The order of the low levels of ON¹³⁺ at R = 0.25 bohr

Two electrons move in the continuum around fixed nuclei: O and N are a distance R apart, where R = 0.25. In atomic units Ĥ = h₁ + h₂ + 1/r₁₂, with h = −∇²/2 − 8/r_O − 7/r_N. Energies omit the nuclear repulsion, 56/0.25 = 224. The point group is C∞v, of whose rotations about the z axis only multiples of 45° are used to sort the states. Levels are numbered 1¹Σ⁺, 2¹Σ⁺, … in each sector. How much of their order can be proved?

Bounds are rounded outwards (lower ones down, upper ones up). Gaps come from the printed numbers.

The states of h below −5.6 are counted by the eigenvalues above 1 of its Birman–Schwinger kernel. Expanding that in 1300 Sturmians, with a bound on the rest, shows that eigenvalue number 31 is at most 0.933, so there are only 30: 10×σ + 6×π + 3×δ + φ. Gaussian orbitals |i⟩ approximate those, and 3×σ + 2×π more allow for correlation. Bounds on their residuals prove h ≥ Σ eᵢ|i⟩⟨i| − 5.6(1 − P), where P projects on all 37. These are the main ones used below, with their radius about the centre of charge, their mean inverse distance from each kind of centre (which shows where they sit) and their e:

orbital | √⟨r²⟩ | ⟨1/r_O⟩ | ⟨1/r_N⟩ | e
1σ | 0.199 | 7.27 | 6.02 | −64.175
2σ | 0.294 | 5.21 | 5.73 | −36.912
1π | 0.424 | 2.97 | 2.91 | −24.456
3σ | 0.584 | 2.48 | 2.30 | −20.708
4σ | 0.79 | 1.91 | 2.00 | −14.308
5σ | 0.70 | 1.85 | 1.86 | −13.155
2π | 0.73 | 1.72 | 1.72 | −12.727
1δ | 0.78 | 1.55 | 1.54 | −12.025
3π | 0.98 | 1.43 | 1.41 | −11.403
6σ | 1.2 | 1.25 | 1.19 | −10.136

Without repulsion a configuration has its bare energy, the sum of its e. A state with an electron outside P is only known to lie above −64.175 − 5.6 = −69.775, a ceiling on every bound from these orbitals. Bazley's projection restores part of the repulsion: by Cauchy–Schwarz, 1/r₁₂ is at least the operator that is (Q r₁₂ Q)⁻¹ on a set Q of configurations and 0 elsewhere, so that replacement lowers every level. Here Q holds all 1369 products, and the true Ĥ in the same space gives upper bounds (12 s). Each gap is relative to the level's distance below the one-electron ion at −64.162.

level | leading configuration (uncertified) | its bare energy | lower | upper | gap
1¹Σ⁺ | (1σ)² over 99% | −64.175 − 64.175 = −128.350 | −123.654 | −123.239 | 0.70%
1³Σ⁺ | 1σ 2σ over 99% | −64.175 − 36.912 = −101.087 | −98.104 | −98.015 | 0.26%
2¹Σ⁺ | 1σ 2σ over 99% | −64.175 − 36.912 = −101.087 | −96.557 | −96.072 | 1.5%
1³Π | 1σ 1π over 99% | −64.175 − 24.456 = −88.631 | −86.132 | −86.050 | 0.37%
1¹Π | 1σ 1π 99% | −64.175 − 24.456 = −88.631 | −85.744 | −85.518 | 1.1%
2³Σ⁺ | 1σ 3σ over 99% | −64.175 − 20.708 = −84.883 | −82.930 | −82.889 | 0.22%
3¹Σ⁺ | 1σ 3σ 99% | −64.175 − 20.708 = −84.883 | −82.654 | −82.511 | 0.78%
3³Σ⁺ | 1σ 4σ over 99% | −64.175 − 14.308 = −78.483 | −76.959 | −76.901 | 0.46%
4¹Σ⁺ | 1σ 4σ 98% | −64.175 − 14.308 = −78.483 | −76.805 | −76.669 | 1.1%
4³Σ⁺ | 1σ 5σ 99% | −64.175 − 13.155 = −77.330 | −75.680 | −75.589 | 0.80%
5¹Σ⁺ | 1σ 5σ 98% | −64.175 − 13.155 = −77.330 | −75.658 | −75.550 | 0.95%
2³Π | 1σ 2π 99% | −64.175 − 12.727 = −76.902 | −75.326 | −75.253 | 0.66%
2¹Π | 1σ 2π 99% | −64.175 − 12.727 = −76.902 | −75.306 | −75.220 | 0.78%
1³Δ | 1σ 1δ 99% | −64.175 − 12.025 = −76.200 | −74.809 | −74.669 | 1.3%
1¹Δ | 1σ 1δ 99% | −64.175 − 12.025 = −76.200 | −74.804 | −74.650 | 1.5%
3³Π | 1σ 3π 99% | −64.175 − 11.403 = −75.578 | −74.299 | −74.248 | 0.51%
3¹Π | 1σ 3π 98% | −64.175 − 11.403 = −75.578 | −74.210 | −74.112 | 0.98%
5³Σ⁺ | 1σ 6σ 99% | −64.175 − 10.136 = −74.311 | −73.242 | −73.200 | 0.46%

The same calculation puts every other level at −73.165 or above, so exactly 5·1 + 4·2 + 5·3 + 4·6 = 52 states lie lower, counting each level's spin and spatial degeneracy. The proved order is 1¹Σ⁺ < 1³Σ⁺ < 2¹Σ⁺ < 1³Π < 1¹Π < 2³Σ⁺ < 3¹Σ⁺ < 3³Σ⁺ < 4¹Σ⁺ < {4³Σ⁺, 5¹Σ⁺} < {2³Π, 2¹Π} < {1³Δ, 1¹Δ} < 3³Π < 3¹Π < 5³Σ⁺, with overlapping enclosures in braces.

Separate Temple–Lehmann bounds with correlated Gaussians narrow 1¹Σ⁺ to [−123.2517052, −123.2516402], 1³Σ⁺ to [−98.020303, −98.020033] and 1³Π to [−86.05831, −86.05705].

Where one configuration makes up at least half of both a triplet and a singlet of the same symmetry, the best of these enclosures test Hund's rule. The means are those of the pure configuration in each spin:

configuration | levels | ⟨r₁₂⟩ | ⟨1/r₁₂⟩ | singlet − triplet | lower level
1σ 2σ | 1³Σ⁺, 2¹Σ⁺ | 0.377, 0.269 | 3.07, 5.13 | [1.463033, 1.948303] | triplet
1σ 1π | 1³Π, 1¹Π | 0.453, 0.409 | 2.60, 3.20 | [0.31305, 0.54031] | triplet
1σ 3σ | 2³Σ⁺, 3¹Σ⁺ | 0.578, 0.568 | 2.01, 2.42 | [0.235, 0.419] | triplet
1σ 4σ | 3³Σ⁺, 4¹Σ⁺ | 0.763, 0.758 | 1.59, 1.82 | [0.096, 0.290] | triplet
1σ 5σ | 4³Σ⁺, 5¹Σ⁺ | 0.678, 0.676 | 1.77, 1.85 | [−0.069, 0.130] | undecided
1σ 2π | 2³Π, 2¹Π | 0.709, 0.707 | 1.68, 1.73 | [−0.053, 0.106] | undecided
1σ 1δ | 1³Δ, 1¹Δ | 0.757, 0.756 | 1.55, 1.57 | [−0.135, 0.159] | undecided
1σ 3π | 3³Π, 3¹Π | 0.940, 0.934 | 1.34, 1.48 | [0.038, 0.187] | triplet